Quantum Max Cut on a ring of 4 linked tetrahedra

On 16 qubits, hᵢⱼ = (1 − SWAPᵢⱼ)/2 projects on a singlet. Bound the top eigenvalue λ of Σ hᵢⱼ over the 28 edges 1–2, 1–3, 1–4, 1–16, 2–3, 2–4, 3–4, 4–5, 5–6, 5–7, 5–8, 6–7, 6–8, 7–8, 8–9, 9–10, 9–11, 9–12, 10–11, 10–12, 11–12, 12–13, 13–14, 13–15, 13–16, 14–15, 14–16, 15–16.

Bounds are rounded outwards (lower ones down, upper ones up). Percentages come from the printed bounds, and the share of λ that the matching achieves is rounded down.

Any state's score bounds λ from below. A maximum cut, {1,4,7,8,11,12,14,15} | {2,3,5,6,9,10,13,16}, misses 1–4, 2–3, 5–6, 7–8, 9–10, 11–12, 13–16, 14–15, and scores 20/2 as a product state. Singlets on the matching 1–4, 2–3, 5–8, 6–7, 9–12, 10–11, 13–15, 14–16 leave 1/4 on the other edges, and score 8 + 20/4 = 13.

From above, a star of d edges has Σh ≤ (d+1)/2, so the positive parts of 2⟨h⟩ − 1 form a fractional matching. Its dual, yᵢ + yⱼ ≥ 1 with y = 1/2 on every vertex, gives λ ≤ (28 + 8)/2 = 18.

Squares of Hermitian operators are nonnegative, and expand by h² = h and {hᵢⱼ, hᵢₖ} = (hᵢⱼ + hᵢₖ − hⱼₖ)/2. Images are under the 128 symmetries generated by (6 7), (10 11), (14 15), (2 3), (1 4)(5 16)(6 14)(7 15)(8 13)(9 12) and (1 5 9 13)(2 6 10 14)(3 7 11 15)(4 8 12 16).
  (9 − 4(h₁,₂ + h₁,₃ + h₁,₄ + h₁,₁₆))² = 81 − 32(h₁,₂ + h₁,₃ + h₁,₄ + h₁,₁₆) − 8(h₂,₃ + h₂,₄ + h₂,₁₆ + h₃,₄ + h₃,₁₆ + h₄,₁₆), weight 1, 8 images
  (3 − 2(h₁,₂ + h₁,₃ + h₂,₃))² = 9 − 6(h₁,₂ + h₁,₃ + h₂,₃), weight 4, 8 images
The weighted sum is ≥ 0, with constant 8×81 + 8×4×9 = 936. Dropping non-edges, each coefficient of −h should reach 64:
  16 edges like 1–2: 32 + 8 + 4×6 = 64
  1–4, 5–8, 9–12, 13–16: 2×32 = 64
  1–16, 4–5, 8–9, 12–13: 2×32 = 64
  2–3, 6–7, 10–11, 14–15: 2×8 + 2×4×6 = 64
So λ ≤ 936/64 = 14.625.

Diagonalization certifies 13.6510 ≤ λ ≤ 13.6511. Measured from the lower end, the stars are 32% off and these squares 7.1%. At level k of a hierarchy, a semidefinite program finds the best sum of squares of degree-k polynomials in Paulis or swaps:
  Pauli level 1 (13 moments): λ ≤ 16.0001, 17% off
  swap level 1 (289 moments, 0.2 s): λ ≤ 13.8676, 1.6% off
  Pauli level 2 (289 moments, 0.5 s): λ ≤ 13.6623, 0.083% off

Uncertified ⟨h⟩ at swap level 1 (in brackets, the top eigenstate), for one edge of each symmetry class: 0.35 (0.25) on 1–2, 0.58 (0.71) on 1–4, 0.69 (0.71) on 1–16, 0.79 (1.00) on 2–3. The relaxation puts 12.056 on the 36 pairs within {1…9}, where a total spin ≥ 1/2 allows (9 − 1)(9 + 3)/8 = 12. That constraint with its symmetry images gives 13.8530, closing 7% of the gap.

Total spin 8 scores 0. For each lower total spin S, the top eigenvalue, and its bound from swap level 1 with ⟨hS²⟩ = S(S+1)⟨h⟩ imposed:
  S = 7, irrep [15,1], dimension 16 − 1 = 15: 3; bound 3.138
  S = 6, irrep [14,2], dimension 120 − 16 = 104: 5.850; bound 6.181
  S = 5, irrep [13,3], dimension 560 − 120 = 440: 8.327; bound 8.741
  S = 4, irrep [12,4], dimension 1820 − 560 = 1260: 10.315; bound 10.633
  S = 3, irrep [11,5], dimension 4368 − 1820 = 2548: 11.521; bound 12.040
  S = 2, irrep [10,6], dimension 8008 − 4368 = 3640: 12.521; bound 13.037
  S = 1, irrep [9,7], dimension 11440 − 8008 = 3432: 13.197; bound 13.657
  S = 0, irrep [8,8], dimension 12870 − 11440 = 1430: 13.651; bound 13.868
Only S = 0 and 1 have bounds reaching λ.

By the printed squares alone, the matching achieves 13/14.625 ≥ 88.8% of λ.